The magnetization curve of the spin-1 Heisenberg J₁–J₂ chain with single-ion anisotropy

Each site n ∈ ℤ has a spin Sₙ of length 1 (ħ = 1), and

H = H₀ − h Sᶻ_total, with H₀ = Σₙ [Sₙ·Sₙ₊₁ + 0.75 Sₙ·Sₙ₊₂ + (Sᶻₙ)²].

Bound M, the ground state's Sᶻ per site, for h ≥ 0.

Bounds on energies, M and h are rounded outwards (lower ones down, upper ones up). Widths come from the printed bounds.

Let e(h) be the ground-state energy per site. At h = 2.5, the translates of

K = 0.26 S₁·S₂ + 0.48 S₂·S₃ + 0.26 S₃·S₄ + 0.375 S₁·S₃ + 0.375 S₂·S₄ + 0.2 (Sᶻ₁)² + 0.3 (Sᶻ₂)² + 0.3 (Sᶻ₃)² + 0.2 (Sᶻ₄)² − 0.48 Sᶻ₁ − 0.77 Sᶻ₂ − 0.77 Sᶻ₃ − 0.48 Sᶻ₄

add up to H. The lowest sectors of K begin at −1.099 for total Sᶻ = 0 (19 states), −1.344 for 1 (16), −1.345 for 2 (10) and −0.892 for 3 (4). So e(2.5) ≥ −1.345.

Below, L ≤ e comes in the same way from clusters of up to seven spins, with optimized weights. These are separate certificates, which are not printed, and L(2.5) = −1.205 improves on the bound from K. A matrix-product state with ⟨H₀⟩ ≤ ε and magnetization m (both rounded safely) gives e ≤ U = ε − hm, rounded up. Reversing all spins shows that M ≥ 0 for h > 0. A ground state at h is a trial state at h′, so (h′ − h)M ≤ U(h) − L(h′), and the best h′ on each side gives the last column. A cluster certificate proves M = 1 for h > 6.334.

h | ε | m | U | L | proved M
0 | −0.7085 | 0 | −0.7085 | −0.771 | within ±0.13
0.5 | −0.7085 | 0 | −0.7085 | −0.782 | 0 to 0.21
1 | −0.6041 | 0.1666 | −0.7707 | −0.837 | 0 to 0.28
1.5 | −0.6041 | 0.1666 | −0.854 | −0.918 | 0.07 to 0.36
2 | −0.3106 | 0.3333 | −0.9772 | −1.049 | 0.14 to 0.43
2.5 | −0.3106 | 0.3333 | −1.1438 | −1.205 | 0.22 to 0.49
3 | −0.0104 | 0.4404 | −1.3316 | −1.4 | 0.28 to 0.57
3.5 | 0.1749 | 0.5 | −1.5751 | −1.624 | 0.37 to 0.61
4 | 0.4111 | 0.5611 | −1.8333 | −1.895 | 0.43 to 0.69
4.5 | 0.8611 | 0.6666 | −2.1386 | −2.184 | 0.51 to 0.75
5 | 1.114 | 0.718 | −2.476 | −2.52 | 0.58 to 0.81
5.5 | 1.5335 | 0.798 | −2.8555 | −2.881 | 0.67 to 0.89
6 | 2.0236 | 0.8831 | −3.275 | −3.298 | 0.78 to 0.95
6.5 | 2.75 | 1 | −3.75 | −3.75 | 1

The trial states stay at m ≈ 0 from h = 0 to 0.5, but with U − L up to 0.0735 there, M is held only loosely. The trial state at h = 0 has, averaged over n, ⟨Sₙ·Sₙ₊₁⟩ = −0.439, ⟨Sₙ·Sₙ₊₂⟩ = −0.817 and ⟨(Sᶻₙ)²⟩ = 0.344.

The trial states stay at m ≈ 1/6 (1/6 of saturation) from h = 1 to 1.5, but with U − L up to 0.0663 there, M is held only loosely. The trial state at h = 1 has, averaged over n, ⟨Sₙ·Sₙ₊₁⟩ = −0.411, ⟨Sₙ·Sₙ₊₂⟩ = −0.815 and ⟨(Sᶻₙ)²⟩ = 0.419.

The trial states stay at m ≈ 1/3 (1/3 of saturation) from h = 2 to 2.5, but with U − L up to 0.0718 there, M is held only loosely. The trial state at h = 2 has, averaged over n, ⟨Sₙ·Sₙ₊₁⟩ = −0.291, ⟨Sₙ·Sₙ₊₂⟩ = −0.658 and ⟨(Sᶻₙ)²⟩ = 0.474.

At h = 1.5, the rows 0.5 and 2.5 give (−0.782 + 0.854)/1 ≤ M ≤ (−0.854 + 1.205)/1. That interval depends on the cluster as follows. The row S₁…S₄ beats the −1.345 of K on the same cluster, because K has simple weights in place of the optimal ones.

cluster | L(0.5) | L(2.5) | M(1.5) | width, as a part of saturation | time
S₁S₂S₃ | −1.087 | −1.469 | 0 to 0.62 | 62% | 0.06 s
S₁…S₄ | −0.982 | −1.344 | 0 to 0.49 | 49% | 0.1 s
S₁…S₅ | −0.842 | −1.26 | 0.01 to 0.41 | 40% | 0.5 s
S₁…S₆ | −0.81 | −1.233 | 0.04 to 0.38 | 34% | 1 s
up to 7 spins | −0.782 | −1.205 | 0.07 to 0.36 | 29% | 4 s

The rounded table can't prove an exactly flat plateau, but it limits how wide one can be. A state of magnetization M has ⟨H₀⟩ ≥ L + hM for every row of the first table. To be a ground state it must lie at or below every trial energy, which is possible only between the fields listed here for chosen values of M.

M | ⟨H₀⟩ ≥ | lowest h | highest h
0 | −0.771 | 0 | (−0.6041 + 0.771)/0.1666 ≤ 1.01
1/6 | −0.668 | (−0.668 + 0.7085)/(1/6) ≥ 0.24 | (−0.3106 + 0.668)/(0.3333 − 1/6) ≤ 2.15
1/3 | −0.37167 | (−0.37167 + 0.6041)/(1/3 − 0.1666) ≥ 1.39 | (0.1749 + 0.37167)/(0.5 − 1/3) ≤ 3.28
1/2 | 0.126 | (0.126 + 0.3106)/(0.5 − 0.3333) ≥ 2.61 | (0.8611 − 0.126)/(0.6666 − 0.5) ≤ 4.42